A spin glass with unequal bonds on the NbO net, repeating every 24 sites

The infinite NbO net consists of the integer points (x, y, z) with one or two odd coordinates, with metric R² = x² + y² + z². Spins σ = ±1 have H = −Σ J σσ′, with bonds on the pairs at R² = 1. The couplings have periods (2,2,2), (2,−2,2) and (−2,2,2). A cell's sites are a (1,0,0), b (0,1,0), c (2,−1,1), d (0,0,1), e (1,0,1), f (0,1,1), g (2,1,1), h (−1,2,1), i (1,2,1), j (1,−1,2), k (1,0,2), l (3,0,2), m (−1,1,2), n (0,1,2), o (1,1,2), p (2,1,2), q (1,2,2), r (0,3,2), s (0,0,3), t (2,0,3), u (2,1,3), v (0,2,3), w (1,2,3), x (1,1,4). Two letters name a bond, which may cross into the next cell. Unless listed, J = 1.

Sample 1: J = −1 on bf, hs; J = −2 on ah, qw; J = 2 on de, dw, gv, il, jk, lw, oq, ru; J = 3 on cn, fn, ht, it, lm, mp, no.
Sample 2: J = −1 on bc, no, vw; J = −2 on hs; J = 2 on ah, de, du, hk, ht, lw, mp; J = −3 on cs, ek, qw; J = 3 on ae, df, gs, op, pu, ru, rx.
Sample 3: J = −1 on cs, ev, fn, gp, gs, hk, hs, is, jr, lm, ru, tu; J = −2 on am, gr, lx; J = 2 on ah, cn, df, ek; J = −3 on ax, de, du, dw, iq, jk, mn; J = 3 on bf, ft, ht, it, lw.
Sample 4: J = −1 on ah, am, bj, cs, cv, de, il, is, it, jq; J = −2 on fn, gs, lw; J = 2 on ax, df, du, ft, gr, hk, ko, lx, mn, qw; J = −3 on gp, ht, mp, oq; J = 3 on bc, bf, ek, gv, jk, no, pu, rx.

Bound each sample's ground-state energy per cell, E₀, over all configurations of the infinite lattice.

Per cell, E = −S + 2W, where S is the sum of the strengths |J|, and W is that sum over the broken (positive) terms. A loop with a negative product of J is frustrated: it must break a bond. If such loops are weighted so that those through each term add to at most its strength, their total weight is at most W. Those tried here repeat no letter, and loops must close in the infinite lattice.

Sample 1 has S = 72. Its shortest candidates have 6 terms (aedfbx, ahtfnm, ahturx, bfthkj, bftilx, cnokhs, cnoqwv, dupoqw, grjkhs, grjqwv), and the best weights give W ≥ 5. Breaking ax, du, ft, hs, vw in every cell would pay for these, but gives ahtiqonm no break. Allowing up to 8 terms (58 candidates) gives 6.
The certificate puts weight 1 on ahturx, bftilx, cnokhs, dupoqw, grjqwv, ahtiqonm. So E₀ ≥ −72 + 2·6 = −60.
Setting σ = +1 on the whole cell breaks ah, bf, hs, qw, so W = 6 and E₀ = −60. The shortest loops proved 83% of W. A ground state can break terms with spare strength only at zero density, and here these are ae, bc, bj, cn, cv, de, df, dw, ek, ev, fn, gp, gs, gv, ht, il, is, it, jk, lm, lw, mp, no, ru.

Sample 2 has S = 76. Its shortest candidates have 6 terms (ahscbx, ahsgpm, bfdwqj, cnmlis, cnokhs, cnoqwv, dekjru, dupoqw, ekopgv, fnoqit, gpmlwv, grjkhs), and the best weights give W ≥ 6. Breaking ax, dw, gp, il, jk, no in every cell would pay for these, but gives ahsiqopm no break. Allowing up to 8 terms (72 candidates) gives 7.
The certificate puts weight 1 on bfdwqj, cnmlis, dekjru, ekopgv, fnoqit, ahscvwlx, bcshturx. So E₀ ≥ −76 + 2·7 = −62.
Setting σ = +1 only on b, c, k, l, o, p, t, u, w, x, and reversing all spins with each step of (2,2,2) or (2,−2,2), breaks bf, bx, cn, cv, gp, jk, oq, so W = 7 and E₀ = −62. The shortest loops proved 86% of W. Strength is spare on ae, ah, am, de, df, du, ek, gr, gs, hk, ht, lw, mp, op, pu, qw, ru, rx.

Sample 3 has S = 79. Its shortest candidates have 6 terms (aedupm, aevcnm, aevgrx, ahscbx, ahtfnm, ahturx, bcsiqj, bcvwlx, bfdwqj, bftilx, cnokhs, dekjru), and the best weights give W ≥ 6. Breaking ae, bx, cs, fn, qw, ru in every cell would pay for these, but gives ahtudwlx no break. Allowing up to 8 terms (72 candidates) gives 7.
The certificate puts weight 1 on ahtfnm, aevgrx, bfdwqj, bcvwlx, cnokhs, dekjru, ahtudwlx. So E₀ ≥ −79 + 2·7 = −65.
Setting σ = −1 only on e, k, n, o, p, q, u, v, w, and reversing all spins with each step of (−2,2,2), breaks ae, ah, bx, hs, jq, jr, so W = 7 and E₀ = −65. The shortest loops proved 86% of W.

Sample 4 has S = 85. Its shortest candidates have 6 terms (aedfbx, aedupm, ahsgpm, cnmlis, cnokhs, dekjru, dupoqw, durxlw, ekopgv, fnoqit, gpmlwv, grjkhs, grjqwv, grxlis, hkoput, ilmput), and the best weights give W ≥ 7. Breaking ae, hs, il, iq, op, ru, vw in every cell would pay for these, but gives amnoqjrx no break. Allowing up to 8 terms (74 candidates) gives 9.
The certificate puts weight 1 on durxlw, fnoqit, grxlis, gpmlwv, hkoput, amnoqjrx; 1/2 on aedfbx, cnokhs, aekonfbx, bcsgpudf, cnmpudev, fnmpgsht. So E₀ ≥ −85 + 2·9 = −67.
Setting σ = −1 only on c, h, i, l, m, n, o, p, t, u, x, and reversing all spins with each step of (2,2,2) or (2,−2,2), breaks de, dw, gs, iq, jq, ko, lm, so W = 9 and E₀ = −67. The shortest loops proved 78% of W. Strength is spare on ah, bc, bf, bj, cv, df, ek, ev, ft, gp, gr, gv, hk, ht, jk, mp, oq, pu, qw.

All this took 0.6 s, with the cell's loops already listed.